Bounds on the magnetization curve of the mixed-spin (1, 1/2) Heisenberg antiferromagnet on the pendant-spin fluorite net, J = (1, 1, 1)

Spins 1 (A sites) and 1/2 (B, C and D sites) sit on the infinite fluorite net with one extra site hanging from every site. Its 3D cell has six sites (A, B1, B2, C, D1, D2), and B1(−1,0,0) is B1 shifted by (−1,0,0) cells. Each cell's eleven bonds form three symmetry classes:
class 1, J₁ = 1: A–B1, A–B1(−1,0,0), A–B1(0,−1,0), A–B1(0,0,1), A–B2, A–B2(1,0,0), A–B2(0,1,0), A–B2(0,0,−1) (making a connected net)
class 2, J₂ = 1: A–C (to the pendant sites, making dimers)
class 3, J₃ = 1: B1–D2, B2–D1 (to the pendant sites, making dimers)
H = Σ J Sᵢ·Sⱼ − h Σ Sᶻᵢ counts each bond once, with ħ = 1. Bound the ground-state energy per site e at every h ≥ 0, and the field h* at which all spins become polarized.

Decimal bounds and ranges are rounded outwards (lower ends down, upper ends up). Gaps and the trial energy's size come from the rounded bounds.

Let c₁, c₂, c₃ be the mean of ⟨S·S⟩ over each class, and m that of ⟨Sᶻ⟩, which by site letter is m = (1/6)m(A) + (1/3)m(B) + (1/6)m(C) + (1/3)m(D). Then e = (4/3)c₁ + (1/6)c₂ + (1/3)c₃ − hm. A piece with total spin T has Tᶻ ≤ T, so any rising line under its levels, plotted against T, is an operator inequality in Tᶻ. Averaged over the piece's symmetry copies, it holds for these means in any state. S₁, S₂, … are a piece's spins as listed, and a sum of spins shares its letter with its quantum number.

The bond B1–A has levels −1, 1/2 at T = 1/2, 3/2, so c₁ ≥ max[−1, (3/2)m(A) + (3/2)m(B) − 7/4].
The bond C–A likewise gives c₂ ≥ max[−1, (3/2)m(A) + (3/2)m(C) − 7/4].
The bond B1–D2 has levels −3/4, 1/4 at T = 0, 1, so c₃ ≥ max[−3/4, m(B) + m(D) − 3/4].
(a) On the four-arm star {A, B1, B2, C, B1(−1,0,0)}, K = S₂+S₃+S₄+S₅ and T = S₁+K give S₁·K = (1/2)T(T+1) − (1/2)K(K+1) − 1. Its lowest level for each T is −2, −3, −1, 2 at T = 0, 1, 2, 3, and Tᶻ averages to m(A) + 3m(B) + m(C). So
  3c₁ + c₂ ≥ max[−3, 2m(A) + 6m(B) + 2m(C) − 5, 3m(A) + 9m(B) + 3m(C) − 7].
(b) On the five-arm star {B1, D2, A, A(1,0,0), A(0,1,0), A(0,0,−1)}, K = S₂+…+S₆ and T = S₁+K give S₁·K = (1/2)T(T+1) − (1/2)K(K+1) − 3/8. Its lowest level for each T is −3/4, −5/4, −7/4, −9/4, −11/4, 9/4 at T = 0, 1, 2, 3, 4, 5, and Tᶻ averages to 4m(A) + m(B) + m(D). So
  4c₁ + c₃ ≥ max[−11/4, 20m(A) + 5m(B) + 5m(D) − 91/4].
(c) On the square {B1, B2(1,0,0), A, A(1,0,0)} (opposite corners first), K = S₁+S₂, L = S₃+S₄ and T = K+L give K·L = (1/2)T(T+1) − (1/2)L(L+1) − (1/2)K(K+1). Its lowest level for each T is −2, −3, −1, 2 at T = 0, 1, 2, 3, and Tᶻ averages to 2m(A) + 2m(B). So
  4c₁ ≥ max[−3, 4m(A) + 4m(B) − 5, 6m(A) + 6m(B) − 7].

Minimizing e under these, with c₁ ≤ 1/2, c₂ ≤ 1/2, c₃ ≤ 1/4, |m(A)| ≤ 1, |m(B)| ≤ 1/2, |m(C)| ≤ 1/2 and |m(D)| ≤ 1/2, gives a broken line:
h | optimal c₁, c₂, c₃ | optimal m(A), m(B), m(C), m(D) | e ≥
0 to 81/46 | −2/3, −1, −1/12 | 5/12, 1/6, 1/12, 1/2 | −13/12 − (11/36)h
81/46 to 17/3 | −129/196, −61/196, −23/196 | 45/98, 13/98, 1/2, 1/2 | −1139/1176 − (109/294)h
17/3 to 34/5 | −12/17, 1/2, 5/68 | 15/68, 11/34, 1/2, 1/2 | −5/6 − (161/408)h
34/5 to 8 | −1/2, 1/2, 1/8 | 3/8, 3/8, 1/2, 1/2 | −13/24 − (7/16)h
8 to 10 | −1/4, 1/2, 1/8 | 5/8, 3/8, 1/2, 1/2 | −5/24 − (23/48)h
above 10 | 1/2, 1/2, 1/4 | 1, 1/2, 1/2, 1/2 | 5/6 − (7/12)h
As e is concave in h, and its slope is at least −7/12, only the corners need proof, each by a positive combination of the inequalities. For example:
  h = 0: e = (1/6)c₂ + (1/3)(4c₁ + c₃) ≥ −1/6 − 11/12 = −13/12
  h = 34/5: e = (11/15)(−m(C)) + (29/15)(−m(D)) + (1/30)(−c₂) + (1/3)(c₃ − m(B) − m(D)) + (1/5)(3c₁ + c₂ − 2m(A) − 6m(B) − 2m(C)) + (11/15)(c₁ − m(A) − m(B)) ≥ −11/30 − 29/30 − 1/60 − 1/4 − 1 − 11/12 = −211/60
  h = 10: e = (−m(C)) + 3(−m(D)) + (1/3)(2c₁ − 3m(A) − 3m(B)) + (1/18)(−c₂) + (1/3)(c₃ − m(B) − m(D)) + (2/9)(3c₁ + c₂ − 3m(A) − 9m(B) − 3m(C)) ≥ −1/2 − 3/2 − 7/6 − 1/36 − 1/4 − 14/9 = −5

Trial states give upper bounds. In the cone state the spins have azimuth 0° at A, 180° at B1, 180° at B2, 180° at C, 0° at D1, 0° at D2 in every cell, and one polar angle θ. So e ≤ −(5/6) sin²θ + (5/6) cos²θ − (7/12)h cos θ, which is least at cos θ = (7/40)h, up to 1.
State 1 has A, D1 and D2 down and the rest up: c₁ = −1/2, c₂ = −1/2, c₃ = −1/4 and m = −1/12, so e ≤ −5/6 + (1/12)h.
State 2 has B1, B2 and C down and the rest up: c₁ = −1/2, c₂ = −1/2, c₃ = −1/4 and m = 1/12, so e ≤ −5/6 − (1/12)h.
State 3 has A down and the rest up: c₁ = −1/2, c₂ = −1/2, c₃ = 1/4 and m = 1/4, so e ≤ −2/3 − (1/4)h.
State 4 has all spins up: c₁ = 1/2, c₂ = 1/2, c₃ = 1/4 and m = 7/12, so e ≤ 5/6 − (7/12)h.

The pieces are added one at a time below. Gaps are relative to 0.833, the size of the trial energy at h = 0. The last column is what the inequalities allow once e is at most the trial energy, before that is rounded.
h | e ≥ from bonds | with (a) | with (b) | with (c) | e ≤ | gap | m over its saturated value
0 | −1.750 | −1.584 | −1.084 | −1.084 | −0.833 (state 1) | 30% | ≤ 0.68
2 | −2.250 | −2.084 | −1.716 | −1.711 | −1.166 (state 3) | 65% | 0.07 to 0.83
4 | −3.084 | −2.750 | −2.499 | −2.452 | −1.666 (state 3) | 94% | 0.25 to 0.96
6 | −3.917 | −3.417 | −3.296 | −3.201 | −2.666 (state 4) | 64% | 0.45 to 1.00
8 | −4.750 | −4.125 | −4.117 | −4.042 | −3.833 (state 4) | 25% | 0.60 to 1.00

Above h = 10 the lower bound equals the polarized state's energy, so h* ≤ 10. The cone is lower than that state up to h = 40/7. Small tilts εu, with u = 6, −6, −6, −1, 0, 0 on A, B1, B2, C, D1, D2, do better. As Σ(uᵢ − uⱼ)² is 1152, 49 and 72 by class, they change a cell's energy by ε²/2 times hΣSᵢuᵢ² − ΣJSᵢSⱼ(uᵢ − uⱼ)² = (145/2)h − 1237/2, which is negative for h < 1237/145. So 8.531 ≤ h* ≤ 10.000.